Two bosons in a double well, in one dimension

Two bosons (ħ = m = 1) move in the continuum on the whole line, in the potential v(x) = −2/cosh²((x + 1)/0.75) − 3/cosh²((x − 1)/0.75). They have the Rydberg-dressed repulsion w(r) = 2/[1 + r⁶]. E is the lowest level, and E′ the second level.

Bounds, including those on v and orbital energies, are rounded outwards (lower ones down, upper ones up). Gaps come from the printed numbers.

Cutting the line at ±11 with Neumann conditions can only lower E, and v ≥ −0.001 outside. With one or two particles out there, their repulsion dropped and the rest bounded as below, the energy is at least −1.882 − 0.001 = −1.883 or −2 × 0.001 = −0.002. So a lower bound for |x| < 11 holds on the whole line, up to −1.883.

Inside the cuts, orbitals 1 to 7 have energies of at least −1.882, −1.085, −0.119, 0.011, 0.020, 0.105, 0.165. Dropping w gives E ≥ −2 × 1.882 = −3.764.

A preliminary trial state gives E ≤ −2.87. Bazley's inequality w ≥ P[P(w + c)⁻¹P]⁻¹P − c holds for any projection P and shift c > 0. If P keeps the orbital products with energy under the cutoff −2.87 + c, all others stay at or above −2.87, and a finite matrix gives the bound. For the orbitals (1,1) alone, ⟨w⟩ ≈ 1.441 would become 1/0.4732 − 1 ≈ 1.113 at c = 1. The cutoff −1.87 keeps (1,1), (1,2), (1,3) and (2,2), where 1/(w + 1) ≈ [[0.473, −0.117, 0.066, −0.085], [−0.117, 0.696, −0.123, 0.142], [0.066, −0.123, 0.727, −0.062], [−0.085, 0.142, −0.062, 0.569]]. From unrounded entries and orbital energies, H becomes [[−2.5119, 0.3048, −0.1316, 0.2461], [0.3048, −2.3740, 0.2129, −0.3286], [−0.1316, 0.2129, −1.5700, 0.0837], [0.2461, −0.3286, 0.0837, −1.2847]], which gives −2.905. The best trial state's main configurations in the first eight orbitals have these uncertified weights.
orbitals | energy | in that matrix's lowest state | in the best trial state (hard-wall orbitals)
(1,1) | −2 × 1.882 = −3.764 | 0.5024 | 0.4652
(1,2) | −1.882 − 1.085 = −2.967 | 0.4023 | 0.4147
(2,2) | −2 × 1.085 = −2.170 | 0.0605 | 0.0646
(1,3) | −1.882 − 0.119 = −2.001 | 0.0348 | 0.0426
(2,3) | −1.085 − 0.119 = −1.204 | left out | 0.0026
(1,5) | −1.882 + 0.020 = −1.862 | left out | 0.0023
(1,7) | −1.882 + 0.165 = −1.717 | left out | 0.0021
all others | – | under 0.0005 | 0.0059

Rayleigh–Ritz with walls at ±11 gives upper bounds, and gaps are relative to w's effect, 0.887.
c | cutoff | Neumann states | lower | upper | gap | time
1 | −1.87 | 4 | −2.905 | −2.846 | 6.7% | 40 ms
1.5 | −1.37 | 10 | −2.892 | −2.853 | 4.4% | 40 ms
3 | 0.13 | 38 | −2.8809 | −2.8733 | 0.86% | 60 ms
5 | 2.13 | 122 | −2.8791 | −2.8763 | 0.32% | 90 ms
10 | 7.13 | 324 | −2.8780 | −2.8766 | 0.16% | 0.17 s
30 | 27.13 | 1113 | −2.877492 | −2.877469 | 0.0026% | 2.6 s
So −2.877492 ≤ E ≤ −2.877469. The trial state has ⟨w⟩ ≈ 0.342 and largest natural occupations 1.600, 0.390, 0.009, under 0.001, with 0.89 and 1.11 particles nearest to x = −1 and 1.

The same method encloses the other state.
state | bound without w (inside the cuts) | main orbitals and weight | lower | upper | minus E
second level | −2.967 | (1,1), 40% | −2.128176 | −2.128130 | [0.749293, 0.749362]

Other repulsions give:
w | E | E′ − E
0.2/[1 + r⁶] | [−3.62269, −3.62267] | [0.73158, 0.73161]
0.5/[1 + r⁶] | [−3.42750, −3.42746] | [0.64487, 0.64496]
1/[1 + r⁶] | [−3.16196, −3.16172] | [0.57243, 0.57286]
3/[1 + r⁶] | [−2.75501, −2.75438] | [0.87038, 0.89301]